A two-dimensional donor in a 135° sector: Temple and Lehmann bounds

In effective atomic units, H = −½∇² − 1/r acts in the 2D continuum region r < 5, 0 < φ < 3π/4, with ψ = 0 at r = 5 and ψ = 0 on the flat part of the boundary. The wave function is regular at r = 0. Enclose E, the second level with the angular factor sin(4φ/3). Levels are counted within that sector.

Bounds, including intermediate ones, are rounded outwards (lower ones down, upper ones up). Gaps and percentages come from the printed numbers.

If E < ρ ≤ E₃, the third level, then (H − E)(H − ρ) ≥ 0. That gives Temple's E ≥ ⟨H⟩ − variance/(ρ − ⟨H⟩) whenever ⟨H⟩ < ρ. Removing the wall at r = 5 lowers every level, to the Coulomb level n = 4/3 + 5/2 = 23/6, so E₃ ≥ −1²/(2·(23/6)²) ≥ −0.03403. A share 0.26 of the kinetic energy holds −1/r above its level n = 11/6, −(18/121)/0.26. The other 0.74 sees the empty cavity, whose third level exceeds 2.273, so E₃ ≥ 0.74·2.273 − (18/121)/0.26 ≥ 1.109. The tangent 1/r ≤ (175/288)/r² + 72/175 turns the empty cavity's Bessel order 4/3 into 3/4. That function's third positive zero exceeds 9.801, so E₃ ≥ 9.801²/50 − 72/175 ≥ 1.509. Rounding down, take ρ = 1.5.

The angular factor is an eigenfunction of the angular Laplacian with eigenvalue −16/9. Put r = 5x and write the radial function as r^(4/3) f(x). On 0 < x < 1,
  Hf = [−3x f″ − 11f′ − 30f]/(150x).
The measure is x^(11/3) dx, and f needs f(1) = 0. The first three basis functions are
  f₁ = 1 − x,  Hf₁ = −(19/150)/x + 1/5
  f₂ = x − x²,  Hf₂ = −(11/150)/x − 1/75 + (1/5)x
  f₃ = x² − x³,  Hf₃ = −14/75 + (7/50)x + (1/5)x²
i, j | ⟨fᵢ, fⱼ⟩ | ⟨fᵢ, Hfⱼ⟩ | ⟨Hfᵢ, Hfⱼ⟩
1, 1 | 27/2380 | 3/18700 | 3557/4620000
1, 2 | 27/3910 | 3/5950 | 11251/11220000
2, 2 | 27/5980 | 1077/1368500 | 9719/7140000
1, 3 | 27/5980 | 219/391000 | 3139/2805000
2, 3 | 27/8671 | 4107/5083000 | 1157/733125
3, 3 | 27/12064 | 3651/4335500 | 1450843/762450000

The 2×2 secular equation 2338875ε² − 1778130ε − 84617 = 0 has roots −0.044932 and 0.80519 (rounded up), so E ≤ 0.80519. Lehmann's vector, which maximizes the Temple bound, is near
  f = f₁ + 2f₂ = 1 + x − 2x²,
  Hf = −(41/150)/x + 13/75 + (2/5)x,
with ⟨H⟩ = 38597/413325 ≈ 0.093 and variance 0.1706. Subtracting 0.1706/1.407 ≈ 0.121 gives E ≥ −0.028.
The 3×3 secular equation ε³ − 2.80785ε² + 1.24738ε + 0.0682328 ≈ 0 has roots −0.049164, 0.62056 and 2.2365 (rounded up), so E ≤ 0.62056. Lehmann's vector is near
  f = 11f₁ − 30f₂ + 17f₃ = 11 − 41x + 47x² − 17x³,
  Hf = (121/150)/x − 43/75 − (181/50)x + (17/5)x²,
with ⟨H⟩ ≈ 0.62175 and variance 0.01179. Subtracting 0.01179/0.8783 ≈ 0.01342 gives E ≥ 0.6083.

More polynomials close the gap, which is given relative to Δ = E₃ − E ≈ 1.09:
functions | Ritz upper | Temple with Ritz's vector | Lehmann lower | gap/Δ | seconds
2 | 0.81 | −0.31 | −0.03 | 0.77 | 0.002
3 | 0.621 | 0.605 | 0.609 | 0.011 | 0.003
4 | 0.6201 | 0.5984 | 0.6115 | 0.0079 | 0.004
5 | 0.618253 | 0.618044 | 0.618194 | 5.4e-5 | 0.004
7 | 0.61824725 | 0.61824631 | 0.61824694 | 2.8e-7 | 0.006
9 | 0.61824723300 | 0.61824723191 | 0.61824723263 | 3.4e-10 | 0.01

The lower bound that each floor gives, with three functions (the last is min Hψ/ψ for a polynomial with two nodes):
floor | ρ | Lehmann
free atom | −0.03403 | no bound
shared kinetic energy | 1.109 | 0.5994
inverse-square tangent | 1.509 | 0.6093
local energy | 1.7 | 0.6114
At ρ = 1.5, raising the lower bound from 0.609 to 0.61824723263 closes 77% of the 3-function gap.

Local-energy bounds on the same level with ∂ψ/∂r = −σψ at r = 5:
σ | lower | upper
0 | 0.2114 | 0.2115
0.2 | 0.2581 | 0.2582
2 | 0.4743 | 0.4744
∞ (ψ = 0) | 0.6182 | 0.6183